Charge transfer with four strictly correlated electrons on 10 sites of a square lattice

A finite lattice model has four electrons, at most one per site. The sites are A (0,0), B (1,0), C (1,1), D (4,0), E (4,1), F (5,1), G (3,2), H (4,2), J (5,2), K (4,3):

  A B     D
    C     E F
        G H J
          K

The Coulomb pair energy 36/r is rounded to w = 36, 25, 18, 16, 13, 12, 11, 10, 9, 9, 8, 8, 7, 7, 7 at squared distances r² = 1, 2, 4, 5, 8, 9, 10, 13, 16, 17, 18, 20, 25, 26, 29. For 0 ≤ x ≤ 0.6 the mean occupations are ρ = A 0.3, B x, C 0.3, D 1 − x, E 0.5, F 1 − x, G x, H x, J 0.6 − x, K 0.3. A plan is a mixture of configurations (lists of occupied sites) with these means, and V(x) is the least mean repulsion of any plan.

The pair energies are
   B  C  D  E  F  G  H  J  K
A 36 25  9  9  7 10  8  7  7
B    36 12 11  9 13 10  8  8
C       11 12  9 16 11  9 10
D          36 25 16 18 16 12
E             36 25 36 25 18
F                16 25 36 16
G                   36 18 25
H                      36 36
J                         25

Lower bounds. For a potential u on the sites, let c be the least of repulsion minus summed u over the 210 configurations. Averaging over a plan gives V(x) ≥ c + Σ u_i ρ_i(x), a line of slope u_B + u_G + u_H − u_D − u_F − u_J. Each u below is optimal at the stated x, and a configuration that attains c is in brackets.
1. At x = 0, u = (0, 5, 6, 54, 74, 72, 27, 44, 52, 21) has c = 122 − 200 = −78 (ADEF) and Σuρ = 202.3 − 102x, so V ≥ 124.3 − 102x.
2. At x = 0.6, u = (0, 8, 8, 14, 33, 17, 23, 31, 7, 7) has c = 82 − 53 = 29 (ACDH) and Σuρ = 56.2 + 24x, so V ≥ 85.2 + 24x.
3. Lines 1 and 2 cross at x ≈ 0.31, where u = (0, 6, 7, 42, 60, 43, 34, 43, 36, 25) has c = 102 − 138 = −36 (ADEJ) and Σuρ = 146.2 − 38x, so V ≥ 110.2 − 38x.
4. Lines 1 and 3 cross at x ≈ 0.22, where u = (0, 6, 7, 51, 67, 64, 28, 37, 44, 21) has c = 122 − 182 = −60 (ADEF) and Σuρ = 183.3 − 88x, so V ≥ 123.3 − 88x.
5. Lines 2 and 3 cross at x ≈ 0.40, where u = (0, 6, 7, 17, 37, 18, 20, 29, 9, 9) has c = 101 − 73 = 28 (ACEH) and Σuρ = 63.7 + 11x, so V ≥ 91.7 + 11x.
6. Lines 1 and 4 cross at x ≈ 0.07, where u = (0, 5, 6, 50, 70, 68, 27, 40, 48, 21) has c = 122 − 188 = −66 (ADEF) and Σuρ = 189.9 − 94x, so V ≥ 123.9 − 94x.
7. Lines 3 and 4 cross at x ≈ 0.26, where u = (0, 5, 7, 43, 60, 51, 34, 43, 44, 27) has c = 102 − 147 = −45 (ADEJ) and Σuρ = 160.6 − 56x, so V ≥ 115.6 − 56x.
8. Lines 3 and 5 cross at x ≈ 0.38, where u = (0, 6, 7, 33, 51, 34, 36, 45, 27, 27) has c = 91 − 111 = −20 (ADEK) and Σuρ = 118.9 − 7x, so V ≥ 98.9 − 7x.
9. Lines 2 and 5 cross at x = 0.5, where u = (0, 7, 7, 14, 34, 18, 23, 32, 8, 8) has c = 101 − 73 = 28 (ACEH) and Σuρ = 58.3 + 22x, so V ≥ 86.3 + 22x.
10. Lines 4 and 7 cross at x ≈ 0.24, where u = (0, 6, 7, 51, 67, 58, 34, 43, 44, 27) has c = 102 − 162 = −60 (ADEJ) and Σuρ = 179.1 − 70x, so V ≥ 119.1 − 70x.
11. Lines 3 and 8 cross at x ≈ 0.36, where u = (0, 6, 7, 42, 60, 43, 36, 45, 36, 27) has c = 91 − 129 = −38 (ADEK) and Σuρ = 146.8 − 34x, so V ≥ 108.8 − 34x.
12. Lines 5 and 9 cross at x ≈ 0.49, where u = (0, 7, 7, 16, 35, 17, 19, 28, 8, 8) has c = 82 − 51 = 31 (ACDH) and Σuρ = 59.8 + 13x, so V ≥ 90.8 + 13x.

Upper bounds. At both ends, and wherever the highest line changes, a plan attains it:
x = 0: 0.3 CDFJ + 0.3 DEFK + 0.2 ADFJ + 0.1 ADEF + 0.1 DEFJ costs 0.3·106 + 0.3·143 + 0.2·100 + 0.1·122 + 0.1·174 = 124.3.
Lines 1 and 6, x = 0.4/8 = 0.05: 0.3 CDFJ + 0.3 DEFK + 0.1 ADEF + 0.1 ADFJ + 0.05 ADEJ + 0.05 ADFH + 0.05 BEFJ + 0.05 DFGJ costs 0.3·106 + 0.3·143 + 0.1·122 + 0.1·100 + 0.05·102 + 0.05·92 + 0.05·125 + 0.05·127 = 119.2.
Lines 6 and 4, x = 0.6/6 = 0.1: 0.3 CDFJ + 0.2 DEFK + 0.1 ADEF + 0.1 ADEJ + 0.1 ADFH + 0.1 BEFK + 0.1 DFGJ costs 0.3·106 + 0.2·143 + 0.1·122 + 0.1·102 + 0.1·92 + 0.1·98 + 0.1·127 = 114.5.
Lines 4 and 10, x = 4.2/18 = 7/30: 7/30 BEFK + 7/30 CDEJ + 0.2 ADFH + 2/15 DFGJ + 0.1 ADFG + 1/30 CDFH + 1/30 CDFK + 1/30 DEFK costs (7/30)·98 + (7/30)·109 + 0.2·92 + (2/15)·127 + 0.1·83 + (1/30)·99 + (1/30)·83 + (1/30)·143 = 3083/30.
Lines 10 and 7, x = 3.5/14 = 0.25: 0.25 BEFK + 0.2 ADFH + 0.2 CDEJ + 0.1 ADFG + 0.1 DFGJ + 0.05 CDFH + 0.05 CDFK + 0.05 DEGJ costs 0.25·98 + 0.2·92 + 0.2·109 + 0.1·83 + 0.1·127 + 0.05·99 + 0.05·83 + 0.05·136 = 101.6.
Lines 7 and 3, x = 5.4/18 = 0.3: 0.3 BEFK + 0.2 CDFH + 0.1 ADFG + 0.1 ADFH + 0.1 ADGJ + 0.1 CDEJ + 0.1 DEGJ costs 0.3·98 + 0.2·99 + 0.1·83 + 0.1·92 + 0.1·76 + 0.1·109 + 0.1·136 = 98.8.
Lines 3 and 11, x = 1.4/4 = 0.35: 0.3 CDFH + 0.2 BEFK + 0.1 ADFG + 0.1 AEGJ + 0.1 BDEK + 0.05 ADFH + 0.05 ADGJ + 0.05 BEGJ + 0.05 DEGJ costs 0.3·99 + 0.2·98 + 0.1·83 + 0.1·94 + 0.1·97 + 0.05·92 + 0.05·76 + 0.05·100 + 0.05·136 = 96.9.
Lines 11 and 8, x = 9.9/27 = 11/30: 0.3 CDFH + 2/15 AEGJ + 2/15 BDEK + 2/15 BEFK + 0.1 ADFG + 0.1 BEGJ + 1/15 ADFH + 1/30 DFGK costs 0.3·99 + (2/15)·94 + (2/15)·97 + (2/15)·98 + 0.1·83 + 0.1·100 + (1/15)·92 + (1/30)·110 = 289/3.
Lines 8 and 5, x = 7.2/18 = 0.4: 0.3 CDFH + 0.1 ADFG + 0.1 ADFH + 0.1 AEGJ + 0.1 BDEK + 0.1 BEFK + 0.1 BEGJ + 0.1 BEGK costs 0.3·99 + 0.1·83 + 0.1·92 + 0.1·94 + 0.1·97 + 0.1·98 + 0.1·100 + 0.1·100 = 96.1.
Lines 5 and 12, x = 0.9/2 = 0.45: 0.25 CDFH + 0.2 BEGK + 0.15 ADFH + 0.15 BEGJ + 0.1 ADFG + 0.05 ACEH + 0.05 BDEK + 0.05 BEFK costs 0.25·99 + 0.2·100 + 0.15·92 + 0.15·100 + 0.1·83 + 0.05·101 + 0.05·97 + 0.05·98 = 96.65.
Lines 12 and 9, x = 4.5/9 = 0.5: 0.3 BEGK + 0.2 CDFH + 0.1 ACEH + 0.1 ADFG + 0.1 ADFH + 0.1 BDFH + 0.1 BEGJ costs 0.3·100 + 0.2·99 + 0.1·101 + 0.1·83 + 0.1·92 + 0.1·99 + 0.1·100 = 97.3.
Lines 9 and 2, x = 1.1/2 = 0.55: 0.3 BEGK + 0.15 BDFH + 0.15 CDFH + 0.1 ACEH + 0.1 ADGH + 0.05 ACFH + 0.05 ADFG + 0.05 BEFG + 0.05 BEGJ costs 0.3·100 + 0.15·99 + 0.15·99 + 0.1·101 + 0.1·97 + 0.05·85 + 0.05·83 + 0.05·110 + 0.05·100 = 98.4.
x = 0.6: 0.3 BEGK + 0.1 ACEH + 0.1 ACFH + 0.1 ADGH + 0.1 BDFH + 0.1 BDGH + 0.1 BEFG + 0.1 CDFH costs 0.3·100 + 0.1·101 + 0.1·85 + 0.1·97 + 0.1·99 + 0.1·105 + 0.1·110 + 0.1·99 = 99.6.
Mixing neighbouring plans attains it in between, so V is exact throughout. Its greatest sag below its end-to-end chord is 13.15, and relative to that the largest gap was 44% with 2 lines, 16% with 3, 9.6% with 4, 5.2% with 5 or 6, 3.1% with 7, 1.0% with 8 or 9 and 0.62% with 10 or 11.

At a kink two potentials are optimal, so their difference stops a combination of counts n from fluctuating:
x | slope | in every optimal plan
0.05 | −102 → −94 | n(ABCGK) = 1
0.1 | −94 → −88 | 5n(FJ) + 4n(EH) + n(AK) = 10, and also n(ACGK) = 1
7/30 | −88 → −70 | n(GHK) − n(F) = 0
0.25 | −70 → −56 | 8n(D) + 7n(EF) + n(B) = 15, and also n(DEF) = 2
0.3 | −56 → −38 | n(B) − n(D) − 2n(K) − 8n(FJ) = −9, and also n(DK) = 1
0.35 | −38 → −34 | n(GHK) = 1
11/30 | −34 → −7 | n(DEFJ) = 2
0.4 | −7 → 11 | 8n(ABC) + n(E) − n(JK) = 8, and also n(ABC) = 1
0.45 | 11 → 13 | 2n(B) + n(AC) − n(E) = 1
0.5 | 13 → 22 | 4n(GH) + n(F) − n(E) − 2n(D) = 3, and also n(DE) = 1
0.55 | 22 → 24 | 2n(BC) + n(ADG) = 3
For any bias b between −34 and −7, V(x) − bx is least at x = 11/30.